Ising chain, with J₁, J₃, J₄ and h

An infinite chain has spins σ = ±1. The energy is the sum over i of w = J₁σᵢ₋₁σᵢ + J₃σᵢ₋₃σᵢ + J₄σᵢ₋₄σᵢ − hσᵢ. Bound the least energy per site, E₀, over all sequences, for (J₁, J₃, J₄, h) = (2, −1, 2, 3), (1, 1, 1, 5), (1, 1, 2, 1) and (4, −1, 3, 8).

A sequence is a walk v → v′ on 16 states, the last four symbols, and w(x) is the cost of appending x. For any function u, u(v′) − u(v) telescopes, so E₀ ≥ min [w + u(v′) − u(v)] over all steps. Any cycle's mean cost is an upper bound, and the best u reaches the minimum mean cycle.

For (2, −1, 2, 3), no step is cheaper than appending + to −++−, so E₀ ≥ −2 − 1 − 2 − 3 = −8. Howard's policy iteration chooses one step p from each state, at first the cheapest. It keeps the best cycle, reroutes the states that miss it, and solves u(v) = w − (cycle mean) + u(v′) along p. The next round takes the steps of least w + u(v′). The table gives each round's p, after rerouting, and its u.

v | w(+) | w(−) | p₁ | u₁ | p₂ | u₂ | p₃ | u₃
++++ | 0 | 0 | − | 8/3 | − | 8/3 | − | 3
+++− | −4 | 4 | + | −2/3 | + | −2/3 | + | −1/2
++−+ | 0 | 0 | + | 0 | + | 0 | − | 0
++−− | −4 | 4 | + | −6 | + | −6 | + | −5
+−++ | 2 | −2 | − | −10/3 | − | −10/3 | − | −3
+−+− | −2 | 2 | + | −8/3 | − | −14/3 | − | −7/2
+−−+ | 2 | −2 | − | −16/3 | − | −16/3 | − | −9/2
+−−− | −2 | 2 | + | 0 | + | 0 | + | 1
−+++ | −4 | 4 | + | 2 | + | 2 | + | 5/2
−++− | −8 | 8 | + | −14/3 | + | −14/3 | + | −9/2
−+−+ | −4 | 4 | + | −4 | + | −4 | + | −7/2
−+−− | −8 | 8 | + | −10 | + | −10 | + | −9
−−++ | −2 | 2 | − | 2/3 | − | 2/3 | − | 1
−−+− | −6 | 6 | + | −20/3 | + | −20/3 | + | −6
−−−+ | −2 | 2 | − | −4/3 | − | −4/3 | − | −1/2
−−−− | −6 | 6 | + | −4 | + | −4 | + | −3

Gaps are relative to the full range of the energy per site, from the minimum to the maximum mean cycle, 19/2.
Round 1: repeating (+−+) gives E₀ ≤ −10/3. The worst step, +−+− → −+−−, gives E₀ ≥ 2 − 10 + 8/3 = −16/3, a gap of 21%.
Round 2: repeating (+−+) gives E₀ ≤ −10/3. The worst step, ++−+ → +−+−, gives E₀ ≥ −14/3, a gap of 14%.
Round 3: repeating (−−+−++−+) gives E₀ ≤ −7/2. Take u = u₃. Then no excess Δ = w + u(v′) − u(v) + 7/2 is negative:

v | u | Δ(+) | Δ(−)
++++ | 3 | 7/2 | 0
+++− | −1/2 | 0 | 3
++−+ | 0 | 1/2 | 0
++−− | −5 | 0 | 27/2
+−++ | −3 | 11 | 0
+−+− | −7/2 | 3/2 | 0
+−−+ | −9/2 | 11 | 0
+−−− | 1 | 0 | 3/2
−+++ | 5/2 | 0 | 9/2
−++− | −9/2 | 0 | 11
−+−+ | −7/2 | 0 | 15/2
−+−− | −9 | 0 | 43/2
−−++ | 1 | 3 | 0
−−+− | −6 | 0 | 13/2
−−−+ | −1/2 | 3 | 0
−−−− | −3 | 0 | 19/2

Δ vanishes along −−+− → −+−+ → +−++ → −++− → ++−+ → +−+− → −+−− → +−−+ → −−+−, which repeats (++−+−−+−), so E₀ = (J₃ − J₁ − 2J₄)/2 = −7/2. No other cycle ties. A cheapest fault, …(++−+−−+−) ++−++−+−−+− (++−+−−+−)…, pays 1/2 on ++−+ → +−++. Now vary h ≥ 0 alone. As E₀ is concave, certificates at the crossings and limits (not shown) prove the whole table.

a ground state | E₀ | range
(++−+−−+−) | −7/2 | 0 ≤ h ≤ 7/2
(++−) | (−7 − h)/3 | 7/2 ≤ h ≤ 8
(+) | 3 − h | h ≥ 8

For (1, 1, 1, 5), no step is cheaper than appending + to −−+−, so E₀ ≥ −1 − 1 − 1 − 5 = −8.

v | w(+) | w(−) | p₁ | u₁ | p₂ | u₂
++++ | −2 | 2 | + | 0 | − | 0
+++− | −4 | 4 | + | −6 | + | −32/7
++−+ | −2 | 2 | + | −4 | − | −22/7
++−− | −4 | 4 | + | −10 | + | −54/7
+−++ | −4 | 4 | + | −4 | + | −20/7
+−+− | −6 | 6 | + | −10 | + | −54/7
+−−+ | −4 | 4 | + | −8 | + | −44/7
+−−− | −6 | 6 | + | −14 | + | −82/7
−+++ | −4 | 4 | + | −2 | + | −10/7
−++− | −6 | 6 | + | −8 | + | −46/7
−+−+ | −4 | 4 | + | −6 | + | −30/7
−+−− | −6 | 6 | + | −12 | + | −68/7
−−++ | −6 | 6 | + | −6 | + | −34/7
−−+− | −8 | 8 | + | −12 | + | −68/7
−−−+ | −6 | 6 | + | −10 | + | −58/7
−−−− | −8 | 8 | + | −16 | + | −96/7

Gaps are relative to the full range, 74/7.
Round 1: repeating (+) gives E₀ ≤ −2. A worst step, ++++ → +++−, gives E₀ ≥ 2 − 6 = −4, a gap of 19%.
Round 2: repeating (−+−++++) gives E₀ ≤ −18/7. Take u = u₂. Then no excess Δ = w + u(v′) − u(v) + 18/7 is negative:

v | u | Δ(+) | Δ(−)
++++ | 0 | 4/7 | 0
+++− | −32/7 | 0 | 24/7
++−+ | −22/7 | 6/7 | 0
++−− | −54/7 | 0 | 18/7
+−++ | −20/7 | 0 | 20/7
+−+− | −54/7 | 0 | 46/7
+−−+ | −44/7 | 0 | 22/7
+−−− | −82/7 | 0 | 46/7
−+++ | −10/7 | 0 | 24/7
−++− | −46/7 | 0 | 52/7
−+−+ | −30/7 | 0 | 22/7
−+−− | −68/7 | 0 | 46/7
−−++ | −34/7 | 0 | 48/7
−−+− | −68/7 | 0 | 74/7
−−−+ | −58/7 | 0 | 50/7
−−−− | −96/7 | 0 | 74/7

Δ vanishes along +−+− → −+−+ → +−++ → −+++ → ++++ → +++− → ++−+ → +−+−, which repeats (++++−+−), so E₀ = (−J₁ − J₃ − J₄ − 3h)/7 = −18/7. No other cycle ties. A cheapest fault, …(++++−+−) +++++−+− (++++−+−)…, pays 4/7 on ++++ → ++++. Now vary h ≥ 0 alone.

a ground state | E₀ | range
(++−+−) | (−5 − h)/5 | 0 ≤ h ≤ 5/2
(++++−+−) | (−3 − 3h)/7 | 5/2 ≤ h ≤ 6
(+) | 3 − h | h ≥ 6

For (1, 1, 2, 1), no step is cheaper than appending + to −−+−, so E₀ ≥ −1 − 1 − 2 − 1 = −5.

v | w(+) | w(−) | p₁ | u₁ | p₂ | u₂
++++ | 3 | −3 | − | 0 | − | 0
+++− | 1 | −1 | − | 8/7 | − | 1
++−+ | 3 | −3 | − | 30/7 | − | 4
++−− | 1 | −1 | − | 2/7 | − | 0
+−++ | 1 | −1 | + | 26/7 | + | 4
+−+− | −1 | 1 | + | 38/7 | − | 5
+−−+ | 1 | −1 | + | 18/7 | − | 3
+−−− | −1 | 1 | + | −4/7 | − | −1
−+++ | −1 | 1 | + | 6/7 | + | 1
−++− | −3 | 3 | + | 22/7 | + | 3
−+−+ | −1 | 1 | + | 32/7 | + | 5
−+−− | −3 | 3 | + | 10/7 | + | 2
−−++ | −3 | 3 | + | −2/7 | + | 0
−−+− | −5 | 5 | + | 10/7 | + | 2
−−−+ | −3 | 3 | + | −10/7 | + | −1
−−−− | −5 | 5 | + | −32/7 | + | −4

Gaps are relative to the full range, 7.
Round 1: repeating (−−−++++) gives E₀ ≤ −13/7. A worst step, +−+− → −+−−, gives E₀ ≥ 1 + 10/7 − 38/7 = −3, a gap of 16%.
Round 2: repeating (−−−−++++) gives E₀ ≤ −2. Take u = u₂. Then no excess Δ = w + u(v′) − u(v) + 2 is negative:

v | u | Δ(+) | Δ(−)
++++ | 0 | 5 | 0
+++− | 1 | 6 | 0
++−+ | 4 | 5 | 0
++−− | 0 | 6 | 0
+−++ | 4 | 0 | 0
+−+− | 5 | 1 | 0
+−−+ | 3 | 0 | 0
+−−− | −1 | 1 | 0
−+++ | 1 | 0 | 3
−++− | 3 | 0 | 2
−+−+ | 5 | 0 | 3
−+−− | 2 | 0 | 2
−−++ | 0 | 0 | 8
−−+− | 2 | 0 | 7
−−−+ | −1 | 0 | 8
−−−− | −4 | 0 | 7

Δ vanishes along −−−− → −−−+ → −−++ → −+++ → ++++ → +++− → ++−− → +−−− → −−−−, which repeats (++++−−−−), so E₀ = (J₁ − J₃ − 2J₄)/2 = −2. The only other such cycle, (++−+−−+−), shares no state with it, so there is no residual entropy. Now vary J₃ alone.

a ground state | E₀ | range
(++−) | (3J₃ − 4)/3 | J₃ ≤ −7/3
(++−+−−+−) | (J₃ − 5)/2 | −7/3 ≤ J₃ ≤ 1
(++++−−−−) | (−3 − J₃)/2 | 1 ≤ J₃ ≤ 5/3
(++++−−−) | (−8 − 5J₃)/7 | 5/3 ≤ J₃ ≤ 17/6
(+++−−−) | (−1 − 3J₃)/3 | J₃ ≥ 17/6

For (4, −1, 3, 8), no step is cheaper than appending + to −++−, so E₀ ≥ −4 − 1 − 3 − 8 = −16.

v | w(+) | w(−) | p₁ | u₁ | p₂ | u₂ | p₃ | u₃
++++ | −2 | 2 | + | 0 | − | 4 | − | 4
+++− | −10 | 10 | + | −12 | + | −4 | + | −4
++−+ | −2 | 2 | + | −4 | − | 0 | − | 0
++−− | −10 | 10 | + | −16 | + | −12 | + | −12
+−++ | 0 | 0 | + | −4 | − | −4 | − | −4
+−+− | −8 | 8 | + | −16 | + | −8 | + | −8
+−−+ | 0 | 0 | + | −8 | − | −8 | − | −8
+−−− | −8 | 8 | + | −20 | + | 0 | + | −4
−+++ | −8 | 8 | + | −6 | + | 2 | + | 2
−++− | −16 | 16 | + | −18 | + | −10 | + | −10
−+−+ | −8 | 8 | + | −10 | + | −6 | + | −6
−+−− | −16 | 16 | + | −22 | + | −18 | + | −18
−−++ | −6 | 6 | + | −10 | + | 2 | + | 2
−−+− | −14 | 14 | + | −22 | + | −14 | + | −14
−−−+ | −6 | 6 | + | −14 | + | 2 | − | −2
−−−− | −14 | 14 | + | −26 | + | −6 | + | −10

Gaps are relative to the full range, 20.
Round 1: repeating (+) gives E₀ ≤ −2. A worst step, +−++ → −++−, gives E₀ ≥ −18 + 4 = −14, a gap of 60%.
Round 2: repeating (−++−+) gives E₀ ≤ −6. The worst step, −−−+ → −−+−, gives E₀ ≥ 6 − 14 − 2 = −10, a gap of 20%.
Round 3: repeating (−++−+) gives E₀ ≤ −6. Take u = u₃. Then no excess Δ = w + u(v′) − u(v) + 6 is negative:

v | u | Δ(+) | Δ(−)
++++ | 4 | 4 | 0
+++− | −4 | 0 | 8
++−+ | 0 | 0 | 0
++−− | −12 | 0 | 24
+−++ | −4 | 12 | 0
+−+− | −8 | 0 | 4
+−−+ | −8 | 16 | 0
+−−− | −4 | 0 | 8
−+++ | 2 | 0 | 8
−++− | −10 | 0 | 20
−+−+ | −6 | 0 | 12
−+−− | −18 | 0 | 36
−−++ | 2 | 0 | 0
−−+− | −14 | 0 | 16
−−−+ | −2 | 4 | 0
−−−− | −10 | 0 | 20

Δ vanishes along −++− → ++−+ → +−++ → −++−, which repeats (++−), so E₀ = (3J₃ − J₁ − J₄ − h)/3 = −6. Other cycles, such as (++−+−), have no excess either. In all, 6 steps on 5 states lie on such cycles. The largest eigenvalue of their adjacency matrix is the root 1.1939 of x⁵ − x² − 1, whose logarithm, 0.177, is the residual entropy per site. Now vary h ≥ 0 alone.

a ground state | E₀ | range
(++−+−−+−) | −11/2 | 0 ≤ h ≤ 11/2
(++−+−) | (−22 − h)/5 | 11/2 ≤ h ≤ 8
(++−) | (−10 − h)/3 | 8 ≤ h ≤ 14
(+) | 6 − h | h ≥ 14